Electrons at fillings 1/9, 1/3 and 4/9 of the n = 1 Landau level, in a square quantum well

Spin-polarized electrons on the infinite plane are confined to the n = 1 Landau level, with ν particles per flux quantum. Lengths are in magnetic lengths ℓ, and energies in e²/ℓ. The heights z and z′ are averaged over the lowest subband of a well of width 4, with density ∝ sin²(πz/4). The pair potential is v(r) = ⟨1/√(r² + (z − z′)²)⟩, with transform v̂(k) = (2π/k)⟨exp(−k|z − z′|)⟩. The level's form factor is F = 1 − (1/2)x, with x = k². We bound ε, the least interaction energy per particle less the uniform mean field, in this projected model.

Bounds are rounded outwards: lower ones and their terms down, and upper ones (the trial states' energies) up. Gaps and percentages come from the printed numbers.

The guiding centres Rⱼ have a structure factor s = ⟨|Σⱼ exp(ik·Rⱼ)|²⟩/N ≥ 0, averaged over angles and without the mean density's peak. Write x = k² and [f] = ∫s f exp(−x/2) dx. A particle has on average aₘ = 2ν − 2(−1)ᵐ + [Lₘ] ≥ 0 partners of relative angular momentum m, with Laguerre's Lₘ(x). The statistics make aₘ = 0 for even m. With U = (1 − (1/2)x)² v̂/(4π), ε = ε₀ + [U]/2, where ε₀ = −½∫U exp(−x/2) dx = −0.28842, rounded down. Since s ≥ 0, any W ≤ U has [W] ≤ [U]. A certificate is a W whose moment the constraints bound from below. Interval arithmetic proves each inequality for all x > 0.

Those are the pair constraints. For three-fermion operators O, ⟨O†O + OO†⟩ ≥ 0 gives matrix conditions on the same unknowns. T2 is for a pair with odd m and a hole with angular momentum j about it, up to some m + j. Its diagonal is aₘ/4 + [ψ] ≥ 1, where ψ = 2(i!/(i + l)!) xˡ Lᵢ⁽ˡ⁾(x)² exp(−x/2), i = min(m, j) and l = |m − j|. T1 is for three particles, up to some total angular momentum, and starts with 3a₁ + a₃ ≥ 16 − 16/(3ν).

ν = 1/9.
W = 0.1622L₀ + 0.0933L₁ + 0.0888L₂ + 0.047L₃ + 0.0245L₄ + 0.0128L₅ + 0.0056L₆ + 0.0021L₇ = 0.4363 − 0.6222x + 0.6329x²/2 − 0.4585x³/6 + 0.246x⁴/24 − 0.0905x⁵/120 + 0.0203x⁶/720 − 0.0021x⁷/5040 ≤ U

x | 0.5 | 1 | 2 | 3.9 | 7 | 9.5 | 15
U | 0.2403 | 0.0637 | 0 | 0.0745 | 0.3043 | 0.5157 | 1.006
W | 0.1954 | 0.0637 | −0.0120 | 0.0743 | 0.2849 | 0.5140 | 0.5702

So [W] = 0.2518 − 0.8726ν + 0.0933a₁ + 0.047a₃ + 0.0128a₅ + 0.0021a₇, and ε ≥ −0.28842 + 0.07742 = −0.21100.

ν = 1/3. Use T2 for m = 1 and j = 2, with ψ = x(2 − x)² exp(−x/2). The optimum with pair constraints alone violates it, with a₁/4 + [ψ] = 0.776.
W = 0.0243L₀ + 0.0043L₁ + 0.0194L₂ + 0.0023L₃ + 0.0172ψ = 0.0503 − 0.05x + 0.0263x²/2 − 0.0023x³/6 + 0.0172ψ ≤ U

x | 0.5 | 1 | 1.9 | 4 | 7 | 12.8
U | 0.2403 | 0.0637 | 0.0004 | 0.0807 | 0.3043 | 0.8072
W | 0.0436 | 0.0235 | 0.0003 | 0.0734 | 0.3041 | 0.8036

So [W] = 0.0914 − 0.1006ν + 0.0023a₃ + 0.0172(a₁/4 + [ψ] − 1), and ε ≥ −0.28842 + 0.02893 = −0.25949.

ν = 4/9. Use T2 for m = 1 and j = 2, with ψ = x(2 − x)² exp(−x/2). The optimum with pair constraints alone violates it, with a₁/4 + [ψ] = 0.690.
W = 0.0314L₀ + 0.011175L₁ + 0.0208L₂ + 0.0024L₃ + 0.0207ψ = 0.065775 − 0.059975x + 0.028x²/2 − 0.0024x³/6 + 0.0207ψ ≤ U

x | 0.5 | 1 | 1.7 | 4 | 7.1 | 13.1
U | 0.2403 | 0.0637 | 0.0038 | 0.0807 | 0.3125 | 0.8341
W | 0.0574 | 0.0320 | 0.0037 | 0.0691 | 0.3123 | 0.8312

So [W] ≥ 0.04748 + 0.0004a₃ + 0.0207(a₁/4 + [ψ] − 1) + 0.002(3a₁ + a₃ − 4), and ε ≥ −0.28842 + 0.02374 = −0.26468.

Upper bounds come from Hartree–Fock states. Uniform occupation gives νε₀, and each density wave adds its direct energy less its exchange.

State | ν = 1/9 | ν = 1/3 | ν = 4/9
uniform occupation | −0.0320 | −0.0961 | −0.1281
stripes | −0.1664 (period 6.8) | −0.2239 (period 5.2) | −0.2373 (period 5.1)
triangular Wigner crystal | −0.1985 | −0.2350 | −0.2388
triangular crystal of 2-particle bubbles | −0.1232 | −0.2319 | −0.2434
triangular crystal of 3-particle bubbles | – | −0.2100 | −0.2362

Optimized lower bounds follow, first from the pair constraints up to a given m, and last with one group of them left out.

Constraints | ν = 1/9 | ν = 1/3 | ν = 4/9 | Time
s ≥ 0 alone | −0.2885 | −0.2885 | −0.2885 | –
m ≤ 1 | −0.2885 | −0.2885 | −0.2885 | 0.03 s
m ≤ 3 | −0.2374 | −0.2614 | −0.2677 | 0.04 s
m ≤ 5 | −0.2190 | −0.2609 | −0.2676 | 0.07 s
m ≤ 7 | −0.2108 | −0.2605 | −0.2675 | 0.05 s
m ≤ 11 | −0.2054 | −0.2604 | −0.2674 | 0.08 s
m ≤ 15 | −0.2047 | −0.2603 | −0.2673 | 0.09 s
m ≤ 19 | −0.2047 | −0.2603 | −0.2673 | 0.1 s
pairs and T1 to 15 | −0.2047 | −0.2603 | −0.2635 | 0.2 s
pairs and T2 to 4 | −0.2047 | −0.2593 | −0.2646 | 0.1 s
pairs and T2 to 10 | −0.2047 | −0.2555 | −0.2610 | 0.3 s
pairs and T1 to 15 and T2 to 16 | −0.2047 | −0.2528 | −0.2588 | 1.4 s
m ≤ 19 without the statistics' zeros | −0.2047 | −0.2605 | −0.2675 | –
m ≤ 19 without aₘ ≥ 0 | −0.2568 | −0.2647 | −0.2687 | –

With gaps relative to the best trial state's gain over uniform occupation:
At ν = 1/9, −0.2047 ≤ ε ≤ −0.1985 (3.7%); T1 and T2 add nothing visible to the pair constraints.
At ν = 1/3, −0.2528 ≤ ε ≤ −0.2350 (13%); T1 and T2 close 30% of the gap that pairs leave.
At ν = 4/9, −0.2588 ≤ ε ≤ −0.2434 (13%); T1 and T2 close 36% of the gap that pairs leave.

The first amplitudes at the relaxations' optima are uncertified, and 0 means under 0.0005.

m | 1 | 3 | 5 | 7
pseudopotential Vₘ | 0.369 | 0.286 | 0.223 | 0.189
ν = 1/9: aₘ with pair constraints | 0 | 0 | 0 | 0
with T1 and T2 | 0 | 0 | 0 | 0
in the best trial state | 0 | 0.0007 | 0.01 | 0.06
ν = 1/3: aₘ with pair constraints | 0.14 | 0 | 4.92 | 1.48
with T1 and T2 | 0.58 | 0.08 | 2.79 | 1.46
in the best trial state | 0.28 | 1.40 | 2.08 | 1.52
ν = 4/9: aₘ with pair constraints | 1.01 | 0 | 5.17 | 1.74
with T1 and T2 | 1.14 | 0.75 | 2.97 | 1.85
in the best trial state | 1.26 | 1.22 | 1.97 | 2.29